Free energy of the spin-½ Ising ferromagnet in a tilted field on the trilayer square lattice with two types of bond at T = 3

The infinite trilayer square lattice has sites A, B and C in each cell (x,y). With a bare letter meaning cell 0, the bonds of type 1 are the translates of A–A(1,0), A–A(0,1), A–B, B–C, C–C(1,0) and C–C(0,1); those of type 2 are the translates of B–B(1,0) and B–B(0,1). Each site has Pauli matrices X, Y, Z, and H is the sum of −ZᵢZⱼ over bonds of type 1, −(1/2) ZᵢZⱼ over bonds of type 2 and −Xᵢ − Zᵢ over sites. Bound f = −T ln tr e^(−H/T) per site.

Bounds are rounded outwards (lower ones down, upper ones up). Gaps and their scale Δ come from the printed numbers, and Δ is rounded up.

Cover the lattice with copies of a tile of N sites. The product of their Gibbs states gives Nf ≤ −T ln tr e^(−H_tile/T) + ⟨cut bonds⟩ (Gibbs–Bogoliubov). For a lower bound, put bonds related by H's symmetries in one class, and divide each coupling in the tile by the share of its class that the tiles keep. H is then the mean of that tiling's symmetric images, and as f is concave in H, Nf is at least the scaled tile's free energy.

The tile 1 = A, 2 = B, 3 = C has these levels.
the characteristic polynomial has the factor E⁶ − 30E⁴ + 32E³ + 108E² − 64E − 40, and the levels are −5.654, −1.692, −√2, −0.399, 0.947, √2, 2.691, 4.108
With them unrounded, the trace is e^(1.88) + e^(0.56) + e^(0.47) + e^(0.13) + e^(−0.32) + … ≈ 13.102, and the cut bonds add −0.9231, so f ≤ −2.8804. It lacks a class of bond, and so gives no lower bound.

These are the bounds from the tiles found to keep the most squared coupling, with times that leave out that search.
N | bonds kept | f ≥ | f ≤ | time
3 | 2 of 8 | – | −2.8804 | <0.01 s
6 | 7 of 16 | −3.6087 | −3.0920 | 0.01 s
9 | 12 of 24 | −3.5615 | −3.1714 | 0.3 s

Now order the sites by y, then x, then letter. Give each a shield, a few earlier sites, and let h be its bonds to earlier sites plus its field. By strong subadditivity, f is at least the mean over sites of ⟨h⟩ − T[S(site and shield) − S(shield)]. Each term alone is at least −T ln λmax(R), where R is e^(−h/T) traced over the site.
A has the earlier neighbours A(−1,0), A(0,−1), and R has eigenvalues 2.226 (×3), 3.218. Its shield then grows by A(1,−1), B(−1,0).
B has the earlier neighbours A, B(−1,0), B(0,−1), and R has eigenvalues 2.112 (×2), 2.226 (×3), 2.582 (×2), 3.218. Its shield then grows by C(−1,0).
C has the earlier neighbours B, C(−1,0), C(0,−1), and R has eigenvalues 2.112 (×3), 2.582 (×4), 4.206. Its shield then grows by C(1,−1).
So −ln(3.218 × 3.218 × 4.206) gives f ≥ −3.78. The Markov entropy decomposition instead minimizes that mean over density matrices that agree wherever their images under H's symmetries overlap, with shields grown to k sites. Its gap to the best tiling's f ≤ −3.1714 is given relative to Δ = 1.43, the most that the best lower bound lets f lie below −T ln 2.
k | unknown averages | f ≥ | gap/Δ | time
2 | 154 | −3.5482 | 26% | 0.3 s
3 | 197 | −3.5227 | 25% | 0.4 s
4 | 1111 | −3.5087 | 24% | 7 s

These are some uncertified averages in the density matrices that attain those bounds, with a dash where none of them holds the sites.
average | k = 2 | k = 3 | k = 4
⟨ZZ⟩ on A, A(1,0) | 0.823 | 0.857 | 0.872
⟨ZZ⟩ on A, B | 0.816 | 0.823 | 0.834
⟨ZZ⟩ on B, B(1,0) | 0.809 | 0.785 | 0.797
⟨X⟩ on A | 0.168 | 0.171 | 0.170
⟨Z⟩ on A | 0.838 | 0.902 | 0.925
⟨X⟩ on B | 0.192 | 0.193 | 0.194
⟨Z⟩ on B | 0.828 | 0.847 | 0.879
⟨ZZ⟩ on A, A(1,−1) | 0.971 | 0.856 | 0.870
⟨ZZ⟩ on A(−1,0), A(1,−1) | – | 0.970 | 0.925

With translations as the only lattice symmetry, k = 3 gives −3.5498. For comparison, the high-temperature series −T ln 2 − (25/12)T⁻¹ − (7/3)T⁻² − (2581/288)T⁻³ is no bound. It is set beside the bounds on f here.
T | k = 3 ≥ | tiles ≤ | series
12 | −8.567 | −8.470 | −8.513
6 | −4.742 | −4.528 | −4.612
3 | −3.523 | −3.171 | −3.365
3/2 | −3.424 | −3.321 | −6.121
3/4 | −3.423 | −3.376 | −28.689